Relaxation of a shock in a biased exclusion process with up to 4 particles a site

A particle hops from a site with a to a neighbour with b at rate u(a)v(b) times 2/3 to the right and 1/3 to the left, where u(1…4) = 1, 2, 3, 3 and v(0…3) = 3, 2, 2, 2. Detailed balance makes minus the generator similar to a symmetric H = Σhᵢ on the infinite chain. Bound Δ, the infimum of its positive spectrum over finite changes to the empty chain, the full chain and the kink that is empty on the left and full on the right.

All bounds are rounded outwards (lower ones down, upper ones up). The percentage width comes from the printed bounds, as does the percentage after “more than”, which is rounded up.

By occupations, minus the generator has these nonzero blocks on one bond:
01 10: [[1,−1], [−2,2]], eigenvalues 0, 3
02 11 20: [[6,−6,0], [−4,6,−2], [0,−12,12]]/3, characteristic polynomial x(3x² − 24x + 44), eigenvalues 0, (12 − 2√3)/3, (12 + 2√3)/3
03 12 21 30: [[9,−9,0,0], [−4,8,−4,0], [0,−8,10,−2], [0,0,−18,18]]/3, characteristic polynomial x(3x³ − 45x² + 208x − 288), eigenvalues 0, 2.56, 5.12, 7.32
04 13 22 31 40: [[9,−9,0,0,0], [−4,10,−6,0,0], [0,−8,12,−4,0], [0,0,−12,14,−2], [0,0,0,−18,18]]/3, characteristic polynomial x(9x⁴ − 189x³ + 1394x² − 4208x + 4272), eigenvalues 0, 2.11, 4.28, 6.36, 8.25
14 23 32 41: [[6,−6,0,0], [−8,14,−6,0], [0,−12,16,−4], [0,0,−12,12]]/3, characteristic polynomial x(9x³ − 144x² + 668x − 864), eigenvalues 0, 2.17, 5.01, 8.82
24 33 42: [[2,−2,0], [−4,6,−2], [0,−4,4]], characteristic polynomial x(x² − 12x + 28), eigenvalues 0, 6 − 2√2, 6 + 2√2
34 43: [[2,−2], [−4,4]], eigenvalues 0, 6
The largest eigenvalue of any block is at most 89/10. The slowest blocks on two bonds are
001 010 100: [[1,−1,0], [−2,3,−1], [0,−2,2]], characteristic polynomial x(x² − 6x + 7), eigenvalues 0, 3 − √2, 3 + √2
002 011 020 101 110 200: [[6,−6,0,0,0,0], [−4,9,−2,−3,0,0], [0,−12,18,0,−6,0], [0,−6,0,9,−3,0], [0,0,−4,−6,12,−2], [0,0,0,0,−12,12]]/3, characteristic polynomial x(3x⁵ − 66x⁴ + 547x³ − 2126x² + 3836x − 2520), eigenvalues 0, 1.55, 3.10, 4.25, 5.24, …
3 particles: eigenvalues 0, 1.42, 2.95, 4.11, 4.43, …
4 particles: eigenvalues 0, 1.24, 2.54, 3.79, 3.90, …
5 particles: eigenvalues 0, 1.26, 2.64, 3.46, 4.05, …
6 particles: eigenvalues 0, 1.37, 2.92, 3.31, 4.21, …
7 particles: eigenvalues 0, 1.45, 2.95, 3.62, 4.33, …
8 particles: eigenvalues 0, 1.44, 2.73, 3.86, 4.24, …
9 particles: eigenvalues 0, 1.51, 2.91, 4.33, 4.60, …

Upper bounds. A lone particle or hole has the band w(1 − (2√2/3)cos k), with w = 3 or 6, so Δ ≤ 0.171573. A kink's sector has exactly one zero mode, so by min–max the second level of any truncation is at least Δ. The configurations …00244…, …001144…, …003344…, …0010144…, …002044…, …0012344…, …004244…, …0034344… give [[12,−6,−6,0,0,0,0,0], [−4,15,0,−3,−2,−6,0,0], [−12,0,33,0,0,−9,−6,−6], [0,−6,0,18,0,0,0,0], [0,−12,0,0,27,0,0,0], [0,−8,−4,0,0,31,0,0], [0,0,−12,0,0,0,27,0], [0,0,−12,0,0,0,0,33]]/3, whose lowest level is about 1.38 and whose second is at most 4.23. A droplet, a few particles in the empty chain or holes in the full one, has no zero mode, so its first level counts. It is taken up to translation, at k = 0. Keeping more and more configurations:
sector of | configurations kept | Δ ≤ | seconds, including any abandoned larger truncations
…0044… | 5, 23, 226 | 4.68, 2.76, 1.36 | 0.7
…00144… | 7, 29, 272 | 4.52, 2.73, 1.31 | 0.8
…00244… | 8, 32, 290 | 4.23, 2.65, 1.31 | 0.7
…00344… | 7, 29, 272 | 4.67, 2.72, 1.32 | 0.7
…00200… | 3, 5, 9, 15, 31 | 1.16, 0.617, 0.420, 0.367, 0.347 | 0.06
…00300… | 6, 15, 45, 120, 496 | 2.21, 1.10, 0.672, 0.560, 0.518 | 1
…00400… | 7, 22, 95, 372 | 4.37, 2.24, 1.14, 0.816 | 0.9
…004100… | 12, 45, 238 | 4.41, 2.52, 1.42 | 1
…44244… | 3, 5, 9, 15, 31 | 1.62, 1.02, 0.763, 0.693, 0.669 | 0.04
…44144… | 6, 15, 45, 120, 496 | 2.42, 1.52, 1.11, 0.992, 0.960 | 1
…44044… | 7, 22, 95, 372 | 4.35, 2.48, 1.57, 1.31 | 1
…440344… | 12, 45, 238 | 4.56, 2.75, 1.83 | 1

Lower bounds. Let εₘ be the least nonzero level of m consecutive terms with open ends. Terms more than 1 apart commute, so their products are ≥ 0, and ‖h‖ ≤ 8.9. Squaring the block and adding its translates, as Knabe did, then gives Δ ≥ (mεₘ − 8.9)/(m − 1), which no length below makes positive. More flexibly, a semidefinite program makes Σᵢⱼhᵢhⱼ/(m − |i − j|) − γΣhᵢ/m + Y⊗1 − 1⊗Y ≥ 0 on the block, where Y acts on the excited states of m − 1 terms, within each class of strings that they connect. Over all translates Y cancels and only distant products are missing, so H² ≥ γH and Δ ≥ γ.
m | largest matrix | εₘ ≥ | particles in it | unknowns in Y | γ | seconds
2 | 19 | 1.243 | 4 | 30 | 0.171572 | 0.08
3 | 85 | 0.8192 | 5 | – | not run | 0.03
4 | 381 | 0.5986 | 5 | – | not run | 0.5

What mattered at m = 2. Each version of that inequality is limited by a worst block state (uncertified), whose products at distance 0, 1, … add up to about the best γ, in units of its energy.
version | % of its energy in the leading parts of h, by particles n on the bond | products by distance | γ
Y = 0 | n = 4: 35, n = 3: 32, n = 2: 22, n = 1: 11 | 2.547, −2.594 | none
full | n = 1: 100 | 3.000, −2.828 | 0.171572

So 0.171572 ≤ Δ ≤ 0.171573, a width of under 0.001% of the upper bound. No kink or droplet has a positive level more than 0.00059% below the lower of the lone particle's and hole's bands.